Blume–Emery–Griffiths model on the triangular lattice, with J₁, J₂, K₁ and D

The infinite triangular lattice consists of the integer points (x, y), with metric R² = x² + xy + y². Each site has a spin S = 0 or ±1, and H = Σ J SᵢSⱼ + Σ K Sᵢ²Sⱼ² + Σ D Sᵢ², counting each pair once, with couplings labelled by symmetry class.

class | R² | example | pairs per site
1 | 1 | (0,0) to (1,0) | 3
2 | 3 | (0,0) to (1,1) | 3

Bound the ground-state energy per site, E₀, for (J₁, J₂, K₁, D) = (−5, 5, −4, 2), (4, −1, 2, 1), (−4, 1, 3, −2), (−6, 4, 2, 1), (3, 1, 2, −1), (3, 1, 3, 1) and (5, −1, −1, 1).

With spatial averages Q = ⟨S²⟩, C = ⟨SᵢSⱼ⟩ and X = ⟨Sᵢ²Sⱼ²⟩, the energy per site is E = 3J₁C₁ + 3J₂C₂ + 3K₁X₁ + DQ. An inequality that holds in every state of a small cluster can be averaged over all the cluster's symmetry images. That makes it a linear constraint on these moments in any configuration, periodic or not. Below, a, b, c, … are the values on a cluster's sites, in order, and brackets give the classes of their pairs. Each step adds a constraint that the last optimum violates, and minimizes E again. The steps were picked from a wider search, with the final certificate known.

For (−5, 5, −4, 2), E = 2Q − 15C₁ + 15C₂ − 12X₁. Term by term, E ≥ −42 at the moments (Q, C₁, C₂, X₁) = (0, 1, −1, 1).
On the pair a (0,0), b (1,0) [in class 1], the integer N = a−b has ⟨N⟩ = 0 and ⟨N²⟩ = 2Q − 2C₁, so N(N−1) ≥ 0 gives L₁ = Q − C₁ ≥ 0. It was −1 at the last optimum; now linear programming gives E ≥ −40 at (1, 1, −1, 1).
On the triangle a (0,0), b (1,0), c (1,1) [ab, bc in class 1; ac in 2], (2b−a−c)(2b−a−c−1) ≥ 0 gives L₂ = 3Q − 4C₁ + C₂ ≥ 0. It was −2; now E ≥ −65/2 at (1, 1/2, −1, 1).
On the sites of L₂, a² + 2b² + c² − 2ab + 2ac − 2bc − a²b² − b²c² ≥ 0 in all 3³ states, so L₃ = 2Q − 2C₁ + C₂ − X₁ ≥ 0. It was −1; now E ≥ −25 at (1, 0, −1, 1).
On (2,0), (0,1), (1,2) [all pairs in class 2], ab + ac + bc ≥ −1 in all 3³ states, so L₄ = 1 + 3C₂ ≥ 0. It was −2; now E ≥ −20 at (1, 1/3, −1/3, 1).
The certificate is E + 20 = (15/2)L₃ + (5/2)L₄ + 13(1 − Q) + (9/2)(1 − X₁), in which no term is negative. From above, a search of periodic cells suggests S = −1 where y ≡ 0, 1 mod 4; otherwise S = +1 (4-site cell). Per cell SᵢSⱼ sums to 4 over 12 and −4 over 12 pairs, which matches the optimum, so E₀ = −20.
Relative to the ordering energy (a uniformly random configuration’s energy minus this one’s), −4 + 20 = 16, the gap went 138%, 125%, 78%, 31%, 0, and dropping one constraint reopens it to 31% (L₃) or 31% (L₄). For general couplings the multipliers are −3J₁/2 on L₃, (J₁ + 2J₂)/2 on L₄, −3J₁ − D on (1 − Q) and (3J₁ − 6K₁)/2 on (1 − X₁). Varying D alone, the proof holds for D ≤ 15.

For (4, −1, 2, 1), E = Q + 12C₁ − 3C₂ + 6X₁. With L₁ to L₄, E ≥ −15 at (0, −1, 1, 0).
On (0,0), (1,1) [in class 2], (a−b)(a−b−1) ≥ 0 gives L₅ = Q − C₂ ≥ 0. It was −1; now E ≥ −14 at (1, −1, 1, 0).
On the sites of L₁, ab + a²b² ≥ 0 in all 3² states, so L₆ = C₁ + X₁ ≥ 0. It was −1; now E ≥ −8 at (1, −1, 1, 1).
On (0,0), (1,0), (0,1) [all pairs in class 1], 2a² + 2b² + 2c² + 3ab + 3ac + 3bc − a²b² − a²c² − b²c² ≥ 0 in all 3³ states, so L₇ = 2Q + 3C₁ − X₁ ≥ 0. It was −2; now E ≥ −5 at (1, −1/2, 1, 1/2).
On the sites of L₁, −a² − b² + a²b² ≥ −1 in all 3² states, so L₈ = 1 − 2Q + X₁ ≥ 0. It was −1/2; now E ≥ −10/3 at (2/3, −1/3, 2/3, 1/3).
The certificate is E + 10/3 = 3L₅ + 5L₆ + (7/3)L₇ + (10/3)L₈. Take S = −1 where x − y ≡ 0 mod 3; S = +1 for 1; otherwise S = 0 (3-site √3×√3 cell). Per cell SᵢSⱼ sums to −3 over 9 and 6 over 9 pairs, which matches the optimum, so E₀ = −10/3.
Relative to the ordering energy, 10/3 + 10/3 = 20/3, the gap went 175%, 160%, 70%, 25%, 0, and dropping one constraint reopens it to 15% (L₅), 25% (L₆), 70% (L₇) or 25% (L₈). As Q = 2/3 + (1/2)L₆ − (1/6)L₇ − (2/3)L₈, any configuration within ε of E₀ has 2/3 − (1/5)ε ≤ Q ≤ 2/3 + (1/10)ε.

For (−4, 1, 3, −2), E = −2Q − 12C₁ + 3C₂ + 9X₁. With L₁ to L₈, E ≥ −11/2 at (1/2, 1/2, 1/2, 0).
On the sites of L₁, −ab + a²b² ≥ 0 in all 3² states, so L₉ = −C₁ + X₁ ≥ 0. It was −1/2; now E ≥ −10/3 at (2/3, 1/3, −1/3, 1/3).
On the centred triangle a (1,−1), b (−1,0), c (0,0), d (0,1), add these lines, whose means follow the arrows:
  2c² + a² + b² + d² → 5Q
  −3(ac + bc + cd) → −9C₁
  2(ab + ad + bd) → 6C₂
Over 3⁴ states the least sum is 0, so L₁₀ = 5Q − 9C₁ + 6C₂ ≥ 0. It was −5/3; now E ≥ −30/11 at (9/11, 7/11, 3/11, 7/11).
On the rhombus a (0,0), b (1,0), c (0,1), d (1,1), add:
  −2(a² + d²) − 4(b² + c²) → −12Q
  bc − 2(ab + ac + bd + cd) → −7C₁
  2ad → 2C₂
  3b²c² + 2(a²b² + a²c² + b²d² + c²d²) → 11X₁
Over 3⁴ states the least sum is −6, so L₁₁ = 6 − 12Q − 7C₁ + 2C₂ + 11X₁ ≥ 0. It was −8/11; now E ≥ −90/37 at (27/37, 21/37, 9/37, 21/37).
On the sites of L₁₀, add:
  6c² + a² + b² + d² → 9Q
  −4(ac + bc + cd) → −12C₁
  2(ab + ad + bd) → 6C₂
  −(a²c² + b²c² + c²d²) → −3X₁
Over 3⁴ states the least sum is 0, so L₁₂ = 3Q − 4C₁ + 2C₂ − X₁ ≥ 0. It was −6/37; now E ≥ −7/3 at (2/3, 4/9, 1/9, 4/9).
The certificate is E + 7/3 = (16/3)L₉ + (1/6)L₁₀ + (7/18)L₁₁ + (11/18)L₁₂. Take S = −1 where y ≡ 0, 1 mod 6; S = +1 for 3, 4; otherwise S = 0 (6-site cell). Per cell SᵢSⱼ sums to 8 over 18 and 2 over 18 pairs, which matches the optimum, so E₀ = −7/3.
Relative to the ordering energy, 8/3 + 7/3 = 5, the gap went 63%, 20%, 7.9%, 2.0%, 0, and dropping one constraint reopens it to 31% (L₉), 3.3% (L₁₀), 5.8% (L₁₁) or 2.0% (L₁₂). The simpler choice of S = +1 everywhere has moments (1, 1, 1, 1), so the certificate's nonzero term is L₁₀ = 2, and it lies (1/6)·2 = 1/3 above the lower bound.

For (−6, 4, 2, 1), E = Q − 18C₁ + 12C₂ + 6X₁. With L₁ to L₁₂, E ≥ −219/55 at (37/55, 5/33, −1/3, 19/55).
On the centred triangle a (1,−1), b (−1,0), c (0,0), d (0,1) [ac, bc, cd in 1; ab, ad, bd in 2], 2ab − 3ac + 2ad − 3bc + 2bd − 3cd + a²c² + b²c² + c²d² ≥ −2 in all 3⁴ states, so L₁₃ = 2 − 9C₁ + 6C₂ + 3X₁ ≥ 0. It was −18/55; now E ≥ −18/5 at (2/5, 0, −1/3, 0).
On the sites of L₇, −a² − b² − c² + a²b² + a²c² + b²c² ≥ −1 in all 3³ states, so L₁₄ = 1 − 3Q + 3X₁ ≥ 0. It was −1/5; now E ≥ −7/2 at (1/2, 1/6, −1/6, 1/6).
The certificate is E + 7/2 = (1/2)L₁₀ + (3/2)L₁₃ + (1/2)L₁₄. Take S = −1 where y ≡ 0 mod 4; S = +1 for 2; otherwise S = 0 (4-site cell). Per cell SᵢSⱼ sums to 2 over 12 and −2 over 12 pairs, which matches the optimum, so E₀ = −7/2.
Relative to the ordering energy, 10/3 + 7/2 = 41/6, the gap went 7.1%, 1.5%, 0, and dropping one constraint reopens it to 4.1% (L₁₀), 7.1% (L₁₃) or 1.5% (L₁₄). For general couplings the multipliers are (−6J₁ − 9J₂)/2 on L₉, (3J₁ + 3J₂ + 3K₁ + D)/2 on L₁₀, (−3J₁ − 2J₂ − 3K₁ − D)/2 on L₁₃ and (5J₁ + 5J₂ + 5K₁ + D)/2 on L₁₄. Varying D alone, the proof holds for 0 ≤ D ≤ 4. Below 0 the structure is beaten by S = −1 where y ≡ 0, 1 mod 4; otherwise S = +1 (4-site cell), with moments (1, 1/3, −1/3, 1).

For (3, 1, 2, −1), E = −Q + 9C₁ + 3C₂ + 6X₁. With L₁ to L₁₄, E ≥ −8/3 at (2/3, −1/3, −1/3, 1/3).
On the sites of L₁₁, add:
  2(b² + c²) + a² + d² → 6Q
  4bc + 3(ab + ac + bd + cd) → 16C₁
  2ad → 2C₂
Over 3⁴ states the least sum is 0, so L₁₅ = 3Q + 8C₁ + C₂ ≥ 0. It was −1; now E ≥ −28/15 at (7/15, −2/15, −1/3, 2/15).
On the sites of L₁₃, a² + b² + d² + 2ab + ac + 2ad + bc + 2bd + cd ≥ 0 in all 3⁴ states, so L₁₆ = Q + C₁ + 2C₂ ≥ 0. It was −1/3; now E ≥ −3/2 at (1/2, −1/6, −1/6, 1/6).
The certificate is E + 3/2 = (3/2)L₆ + (3/2)L₁₄ + (4/5)L₁₅ + (11/10)L₁₆. Take S = −1 at (0,0); S = +1 at (0,1); otherwise S = 0, with periods (2,0), (0,2) (4-site 2×2 cell). Per cell SᵢSⱼ sums to −2 over 12 and −2 over 12 pairs, which matches the optimum, so E₀ = −3/2.
Relative to the ordering energy, 2 + 3/2 = 7/2, the gap went 33%, 10%, 0, and dropping one constraint reopens it to 4.8% (L₆), 8.6% (L₁₄), 19% (L₁₅) or 10% (L₁₆). As C₂ = −1/6 − (1/2)L₆ + (1/6)L₁₄ + (1/2)L₁₆, any configuration within ε of E₀ has −1/6 − (1/3)ε ≤ C₂ ≤ −1/6 + (5/11)ε.

For (3, 1, 3, 1), E = Q + 9C₁ + 3C₂ + 9X₁. With L₁ to L₁₆, E ≥ −1/6 at (1/3, 0, −1/6, 0).
On the centred hexagon a (1,0), b (2,0), c (0,1), d (1,1), e (2,1), f (0,2), g (1,2), add:
  −2d² → −2Q
  −(ad + bd + cd + de + df + dg) → −6C₁
  2(ae + af + bc + bg + cg + ef) → 12C₂
  a²b² + a²c² + a²d² + b²d² + b²e² + c²d² + c²f² + d²e² + d²f² + d²g² + e²g² + f²g² → 12X₁
Over 3⁷ states the least sum is −2, so L₁₇ = 1 − Q − 3C₁ + 6C₂ + 6X₁ ≥ 0. It was −1/3; now E ≥ −1/8 at (1/4, 0, −1/8, 0).
The certificate is E + 1/8 = (33/4)L₆ + (9/8)L₁₆ + (1/8)L₁₇. Take S = −1 at (0,0); S = +1 at (1,1); otherwise S = 0, with periods (3,0), (0,3) (9-site 3×3 cell). Per cell SᵢSⱼ sums to 0 over 27 and −3 over 27 pairs, and the moments are (2/9, 0, −1/9, 0), so −1/8 ≤ E₀ ≤ −1/9. The gap, (1/8)·(1/9) = 1/72, comes from L₁₇ = 1/9. The search did not close it.
Relative to the ordering energy, 14/3 + 1/9 = 43/9, the gap went 1.2%, 0.29%, and dropping one constraint widens it to 19% (L₆), 6.5% (L₁₆) or 1.2% (L₁₇). The simpler choice of S = 0 everywhere has moments (0, 0, 0, 0), so the certificate's nonzero term is L₁₇ = 1, and it lies (1/8)·1 = 1/8 above the lower bound.

For (5, −1, −1, 1), E = Q + 15C₁ − 3C₂ − 3X₁. With L₁ to L₁₇, E ≥ −10 at (1, −1/3, 1, 1).
The certificate is E + 10 = 5L₇ + 2L₈ + 5(1 − Q) + 3(1 − C₂). Take S = −1 where x − y ≡ 0 mod 3; otherwise S = +1 (3-site √3×√3 cell). Per cell SᵢSⱼ sums to −3 over 9 and 9 over 9 pairs, which matches the optimum, so E₀ = −10.
Relative to the ordering energy, −2/3 + 10 = 28/3, dropping one constraint reopens the gap to 27% (L₇) or 7.1% (L₈). The simpler choice of S = −1 where y ≡ 0 mod 2; otherwise S = +1 (2-site cell) has moments (1, −1/3, −1/3, 1), so the certificate's nonzero term is 1 − C₂ = 4/3, and it lies 3·(4/3) = 4 above the lower bound.

The searches whose results were kept took 0.6 s.